¹²³Nd in the d5/2–g7/2 shell model with a quadrupole force, spin 1/2

¹²³Nd is modelled as ten protons and 13 neutrons outside an inert ¹⁰⁰Sn core, in the finite basis of the orbits 1d5/2 and 0g7/2 at ε = 0 and 0.2 MeV. They interact only through the force −0.04 MeV·(r₁r₂/b²)² P₂(cos θ₁₂) between distinct nucleons, for oscillator orbitals of length b. Bound E, the lowest of the 62 levels with spin I = 1/2.

Bounds are rounded outwards (lower ones down, upper ones up). Gaps come from the printed numbers, and each set of other percentages is rounded to sum to 100%, counting any unlisted rest.

Diagonal elements of the interaction V, in MeV:
d5/2–d5/2, J = 0…5: −0.277, −0.182, −0.028, 0.115, 0.138, −0.099
d5/2–g7/2, J = 1…6: −0.250, −0.107, 0.021, 0.152, 0.114, −0.127 (T = 0) and −0.244, −0.123, 0.045, 0.125, 0.129, −0.104 (T = 1)
g7/2–g7/2, J = 0…7: −0.288, −0.233, −0.134, −0.014, 0.096, 0.151, 0.096, −0.134
Between J = 0 pairs in d5/2, g7/2, V ≈ [−0.277, −0.024; −0.024, −0.288].

Average over all determinants of protons (d5/2)⁶ (g7/2)⁴, neutrons (d5/2)⁶ (g7/2)⁷. Pair counts times means of the unrounded V, isospin 0 then 1, are 21·(−0.0395) + 45·0.0553 for d5/2–d5/2, 33·(−0.0034) + 99·0.0034 for d5/2–g7/2 and 15.75·(−0.0320) + 39.25·0.0412 for g7/2–g7/2. With Σε = 2.2, this centroid, taken without regard to spin, is 5.20.

H is the sum over 253 pairs of V + (ε₁ + ε₂)/22, whose lowest eigenvalues, with their (J, T), are at least −0.298 (0, 1), −0.295 (1, 0), −0.250 (0, 1), −0.235 (1, 1), −0.220 (1, 0) and −0.202 (2, 1). So E ≥ 253·(−0.298) ≥ −75.40. By Sasaki's bound one pair state holds at most (23 − 1)/2 = 11 pairs, so filling the multiplets gives E ≥ 33·(−0.298) + 33·(−0.295) + 33·(−0.250) + 99·(−0.235) + 33·(−0.220) + 22·(−0.202) ≥ −62.79.

Minimizing ⟨H⟩ over two-body density matrices that obey necessary conditions gives a lower bound. Coupled to good angular momentum, the matrix has 43 entries, with ⟨I²⟩ = 3/4 and ⟨T²⟩ ≥ 15/4. D, Q and G require ⟨O†O⟩ ≥ 0 for O = aa, a†a† and a†a, and T1 and T2 require ⟨O†O + OO†⟩ ≥ 0 for a†a†a† and a†a†a, in blocks labelled by the rank and isospin of O. Where a row's optimum clearly violates a block not yet imposed, one is named. The last row gives up isospin averaging, to fix exactly Z = 10 valence protons.
conditions | blocks, largest size | E ≥ | gap | violated eigenvalue | time
D | 14, 3 | −54.14 | 7411% | G(1, 0): −21 | 30 ms
DQ | 28, 3 | 2.84 | 199% | G(7, 0): −0.36 | 30 ms
DG | 30, 4 | 0.02 | 556% | Q(5, 0): −0.17 | 30 ms
DQG | 44, 4 | 3.29 | 142% | T2(7/2, 1/2): −0.082 | 40 ms
+T1 | 63, 17 | 3.29 | 142% | T2(7/2, 1/2): −0.082 | 0.1 s
+T2 | 84, 49 | 3.46 | 120% | – | 0.7 s
+sharp Z | 88, 97 | 3.73 | 86% | – | 9 s
From above, diagonalization (1,289 states, 2 s) gives 4.41. So 3.73 ≤ E ≤ 4.41 MeV, with the lower bound from the +sharp Z row, whose own certificate isn't printed. Gaps to that upper bound are shares of 0.79 MeV, the trial state's gain below the centroid.

In the trial state, the DQG certificate's squares make up its gap of 1.12 MeV (Q 65%, G 35%). Of its 16 G blocks, these matter most. Listed, from unrounded values, are the lowest eigenvalue at the DQ optimum, the MeV lost if the block is dropped, its squares' value in the trial state, and the main transitions in its leading square.
block | eigenvalue | loss | value | transitions
(3, 0) | −0.31 | 0.12 | 0.23 | 46% g7/2→g7/2, 37% d5/2→d5/2, 15% g7/2→d5/2
(1, 0) | −0.23 | 0.040 | 0.06 | 80% g7/2→g7/2, 14% d5/2→d5/2, 6% g7/2→d5/2
(6, 0) | −0.09 | 0.021 | 0.04 | 97% g7/2→d5/2

The orbits' occupations (uncertified), and the number of pairs in the fullest J = 0 isotriplet:
optimum | d5/2 | g7/2 | pairs
DQ | 11.30 | 11.70 | 7.07
DQG | 10.89 | 12.11 | 2.80
+T1 | 10.89 | 12.11 | 2.80
+T2 | 10.68 | 12.32 | 2.90
diagonalization | 10.67 | 12.33 | 2.34

The lowest level of each of these spins, with the same H, has these two lower bounds and upper bound:
I | DQG | +T2, proton number fixed exactly | E ≤
1/2 | 3.29 | 3.73 | 4.41
3/2 | 3.28 | 3.65 | 4.25
5/2 | 3.28 | 3.60 | 3.94
7/2 | 3.29 | 3.62 | 3.74
9/2 | 3.30 | 3.68 | 3.95
11/2 | 3.33 | 3.75 | 4.19
13/2 | 3.38 | 3.84 | 4.43
These figures can't order I = 1/2, 3/2, 5/2 or 9/2 against I = 7/2. Above the I = 7/2 level, I = 11/2 lies at 0.01 to 0.57 and I = 13/2 lies at 0.10 to 0.81 MeV.